Two-sided bounds on the π ionization energies of divinylamine

Divinylamine, C₄H₇N, is the planar all-trans zigzag CH₂–CH–NH–CH–CH₂, numbered 1 to 5 in that order. Its chain bonds lie in the yz plane at ±30° to +y, with the even atoms towards +z, and all its angles are 120°. Its bonds, and their symmetric copies, are C1–C2 = 1.35, C2–N3 = 1.39, C–H = 1.09 and N–H = 1.01 Å. Ĥ is the Coulomb Hamiltonian of 6 π electrons (32 more are frozen) in 5 orbitals: π₁² π₂² π₃² of Hartree–Fock (RHF) in cc-pVDZ, and the 2 virtual π combinations closest to the STO-3G space. Its rounded integrals define a finite-basis problem, not the continuum one. Energies are in eV, with totals counted from E(RHF) = −209.957 Eh. The Fock levels are π₁ −14.80 (58% on N3), π₂ −10.28 (26% each on C1 and C5), π₃ −7.60, π₄ 7.46 (26% each on C2 and C4) and π₅ 9.31 (27% each on C2 and C4). Percentages are uncertified weights of orbitals on atoms and, below, of vectors in excitations i → a of the RHF determinant (only the largest are listed).

ψ is the lowest of 28 ¹A₁ states (in C₂v). Bound the vertical ionization energies I₁ ≤ I₂ ≤ …, counted within each symmetry, to ²B₁ and ²A₂ states of C₄H₇N⁺ in the same orbitals, with trial spaces of up to n + 1 holes and n particles (1h, 2h1p, …) and sharp floors under higher levels. Bounds are rounded outwards. Widths are taken from the printed bounds; other table entries, intermediate steps and diagnostics use unrounded values.

As exceptions, the intervals for I + ε and comparisons between bounds come from the printed numbers. In the tables, the Ritz value θ₁ is an upper bound, and so is rounded up.

A converged Temple bound fixes ψ's energy at −1.3147. Counted from there, Ritz values θ_j are upper bounds on I_j. Let W be the Gram matrix of their residuals, with W₁₁ = σ₁². Let β_m be level m + 1, rounded down after an untimed diagonalization and proved by a Cholesky factorization, so that I_(m+1) ≥ β_m. If θ_m < β_m, the eigenvalues of the m×m matrix θ_j δ_jk − W_jk/√((β_m − θ_j)(β_m − θ_k)) are lower bounds on I₁ to I_m (Lehmann; Temple for m = 1).

²B₁ has 39 states, beginning with 90% π₃ hole, 54% π₁ hole, 30% π₃² → π₅ and 43% π₂ π₃ → π₄, and β₁ = 12.89, β₂ = 15.59 and β₃ = 17.77. The bare π₃ hole has θ = 7.604 + 1.315, and 33% of its variance is from 2h1p terms; its largest part is 16% π₂ π₃² → π₄ π₅. At 3h2p, θ₁ = 7.453, θ₂ = 13.120, W₁₁ = 1.842, W₂₂ = 5.624 and |W₁₂| = 0.2920. Temple gives I₁ ≥ 7.453 − 1.842/(12.89 − 7.453) ≈ 7.11. For m = 2 the diagonal is 7.453 − 1.842/8.137 = 7.23 and 13.120 − 5.624/2.470 = 10.84, and the coupling 0.2920/√(8.137×2.470) = 0.0651, so I₁ ≥ 7.22 and I₂ ≥ 10.84.
space | size | ms | θ₁ | σ₁ | I₁ ≥ (m = 1) | I₁ ≥ (m = 2) | I₁ ≥ (m = 3) | I₂ without β₁
1h | 2 | 0.7 | 8.92 | 5.16 | 2.22 | – | – | ≤ 16.12
2h1p | 11 | 0.7 | 8.32 | 4.48 | 3.92 | 0.34 | 5.10 | [7.01, 14.07]
3h2p | 28 | 0.8 | 7.46 | 1.36 | 7.11 | 7.22 | 7.24 | [11.80, 13.12]
4h3p | 37 | 1 | 7.414 | 0.753 | 7.309 | 7.342 | 7.356 | [12.71, 12.93]
At 4h3p, m = 3 is 1.8 times as tight as Temple. At 2h1p, m = 2 is 1.8 times looser than Temple.

²A₂ has 36 states, beginning with 80% π₂ hole, 49% π₃² → π₄, 32% π₂ π₃ → π₅ and 21% π₂ π₃ → π₅, and β₁ = 14.22, β₂ = 17.10 and β₃ = 20.89. The bare π₂ hole has θ = 10.279 + 1.315, and 22% of its variance is from 2h1p terms; its largest part is 22% π₂² π₃ → π₄ π₅. At 2h1p, Temple gives I₁ ≥ 10.832 − 4.204²/(14.22 − 10.832) ≈ 5.61.
space | size | ms | θ₁ | σ₁ | I₁ ≥ (m = 1) | I₁ ≥ (m = 2) | I₁ ≥ (m = 3)
1h | 1 | 0.5 | 11.60 | 4.39 | 4.24 | – | –
2h1p | 10 | 0.8 | 10.84 | 4.20 | 5.61 | 7.99 | 8.71
3h2p | 26 | 0.8 | 10.06 | 1.49 | 9.51 | 9.59 | 9.76
4h3p | 35 | 0.9 | 9.976 | 0.544 | 9.906 | 9.934 | 9.948
At 4h3p, m = 3 is 2.5 times as tight as Temple.

The best bounds, including those from β, compare with Koopmans' theorem (ε is the Fock level, as rounded) as follows, for the distinct tabulated levels enclosed to within 2 eV:
state | largest part | I | width/I | Koopmans' −ε | I + ε
1 ²B₁ | 90% π₃ hole | [7.356, 7.414] | 0.79% | 7.60 | [−0.244, −0.186]
1 ²A₂ | 80% π₂ hole | [9.948, 9.976] | 0.28% | 10.28 | [−0.332, −0.304]
2 ²B₁ | 54% π₁ hole | [12.89, 12.93] | 0.31% | 14.80 | [−1.91, −1.87]